Cutting a 10-site piece of the triangular lattice into fragments: lower bounds in the extended Hubbard model

The sites, with one orbital each, lie on a triangular grid:

   1   2   3
 4   5   6   7
   8   9  10

The 19 nearest-neighbour bonds are 1–2–3, 4–5–6–7, 8–9–10, 1–4, 1–5, 2–5, 2–6, 3–6, 3–7, 4–8, 5–8, 5–9, 6–9, 6–10 and 7–10. The Hamiltonian is H = −t Σ hᵢⱼ + U Σ nᵢ↑nᵢ↓ + V Σ (nᵢ − 1)(nⱼ − 1), where hᵢⱼ = Σσ (c†ᵢσ cⱼσ + h.c.) hops along a bond. Here t = 1, U = 12 and V = 2 on the bonds, so energies are in units of t.

We bound E₀, the lowest energy of this finite lattice model with nine electrons, using interacting pieces of at most four sites.

Bounds are rounded outwards (lower ones down, upper ones up, after a tiny safety margin that can shift even round values). Gaps and percentages come from the printed numbers.

From above, the best determinant found gives −5.221 and a Lanczos vector of spin 1/2 over 52,920 determinants gives E₀ ≤ −6.741, with a hopping energy of −9.67. For a lower bound, put xᵢ = nᵢ − 1 and qᵢ = xᵢ²/2. Since Σxᵢ = −1, the on-site terms equal 12Σqᵢ − 6, and any multiple μ(Σxᵢ + 1) can be subtracted. If H is cut into pieces, E₀ is at least the sum of their lowest eigenvalues, each taken over all electron numbers N and spins S (Anderson's bound).

Start with the triangles. Each term is shared equally among those of the 10 pieces that contain it. Here μ = −3, which leaves a constant of −3. Like pieces share a row.

piece | how many | N, S | energy ≥
−h₁₂ − (1/2)(h₁₅ + h₂₅) + 6q₁ + 4q₂ + 2q₅ + (3/2)x₁ + x₂ + (1/2)x₅ + 2x₁x₂ + x₁x₅ + x₂x₅ | 4 | 3, 1/2 | −1.249
−h₁₄ − (1/2)(h₁₅ + h₄₅) + 6(q₁ + q₄) + 2q₅ + (3/2)(x₁ + x₄) + (1/2)x₅ + 2x₁x₄ + x₁x₅ + x₄x₅ | 4 | 3, 1/2 | −1.050
−(1/2)(h₂₅ + h₂₆ + h₅₆) + 4q₂ + 2(q₅ + q₆) + x₂ + (1/2)(x₅ + x₆) + x₂x₅ + x₂x₆ + x₅x₆ | 2 | 2, 0 | −0.969

So E₀ ≥ −3 − 4×1.249 − 4×1.050 − 2×0.969 = −14.134. The pieces' ground states disagree: ⟨h₂₅⟩ is 0.46 in {1, 2, 5} but 1.22 in {2, 5, 6} (the symmetry-averaged trial state has 0.59), and ⟨q₅⟩ is 0.047 in {1, 4, 5} but 0.237 in {5, 6, 9} (the trial state has 0.145). Moving a little of a term to the piece where it contributes the higher energy raises the sum.

The next table tunes the shares, then adds a free-electron piece that spans the whole graph (its minimum is −Σ|one-electron levels|), and then lets overlapping pieces trade terms Sᵢ·Sⱼ, xᵢxⱼ and longer hops that cancel in the sum. Each entry has its own tuned μ.

pieces | how many | sites in each | equal | tuned | free piece | trades | gap/hopping energy | seconds
bonds | 19 | 2 | −29.70 | −28.25 | −14.92 | −14.92 | 85% | 0.6
connected triples | 40 | 3 | −17.98 | −12.50 | −12.01 | −11.62 | 50% | 3.0
triangles | 10 | 3 | −14.10 | −13.63 | −12.52 | −12.50 | 60% | 0.5
connected sets of four | 76 | 4 | −15.55 | −9.19 | −9.19 | −9.10 | 24% | 23
fused triangles (joined in pairs where they share a bond) | 11 | 4 | −10.14 | −9.19 | −9.19 | −9.12 | 25% | 1.3

For the connected sets of four, the three steps remove 72%, 0% and 1% of the equal shares' gap.

Here is a whole certificate on the fused triangles, with the shares from the column “tuned” rounded. Here μ = −2.85, which leaves a constant of −3.15. Copies are images under the symmetries of H. A piece's slack is its mean in the symmetry-averaged trial state less its bound.

piece | copies | N, S | energy ≥ | slack
−0.7(h₁₂ + h₁₄) − 0.6h₁₅ − 0.35(h₂₅ + h₄₅) + 9.3q₁ + 2.2q₂ + 3.65q₄ + 2.5q₅ + 2.15x₁ + 0.55x₂ + x₄ + 0.65x₅ + 1.05x₁x₂ + 1.45x₁x₄ + 1.55x₁x₅ + 0.55x₂x₅ + 0.85x₄x₅ | 4 | 3, 1/2 | −0.853 | 0.327
−0.3(h₁₂ + h₂₆) − 0.25(h₁₅ + h₅₆) − 0.35h₂₅ + 1.85q₁ + 3.8q₂ + 2.15q₅ + 1.05q₆ + 0.55x₁ + 0.9x₂ + 0.5x₅ + 0.25x₆ + 0.95x₁x₂ + 0.55x₁x₅ + 0.8x₂x₅ + 0.65x₂x₆ + 0.5x₅x₆ | 4 | 4, 0 | −0.494 | 0.245
−0.3(h₁₄ + h₄₅ + h₄₈) − 0.15(h₁₅ + h₅₈) + 0.85(q₁ + q₈) + 4.7q₄ + 0.6q₅ + 0.15(x₁ + x₈) + 0.85x₄ + 0.05x₅ + 0.55(x₁x₄ + x₄x₈) − 0.1(x₁x₅ + x₅x₈) + 0.3x₄x₅ | 2 | 4, 1 | −0.365 | 0.114
−0.05(x₂ + x₉) | 1 | 4, 0 | −0.101 | 0.112

So E₀ ≥ −3.15 − 4×0.853 − 4×0.494 − 2×0.365 − 0.101 = −9.369. The slacks of all copies add up to 2.628, which is this certificate's gap, and 50% of that lies in the piece on {1, 2, 4, 5} and its images. The best entry in the table of all the cuts gives −9.10 ≤ E₀ ≤ −6.741.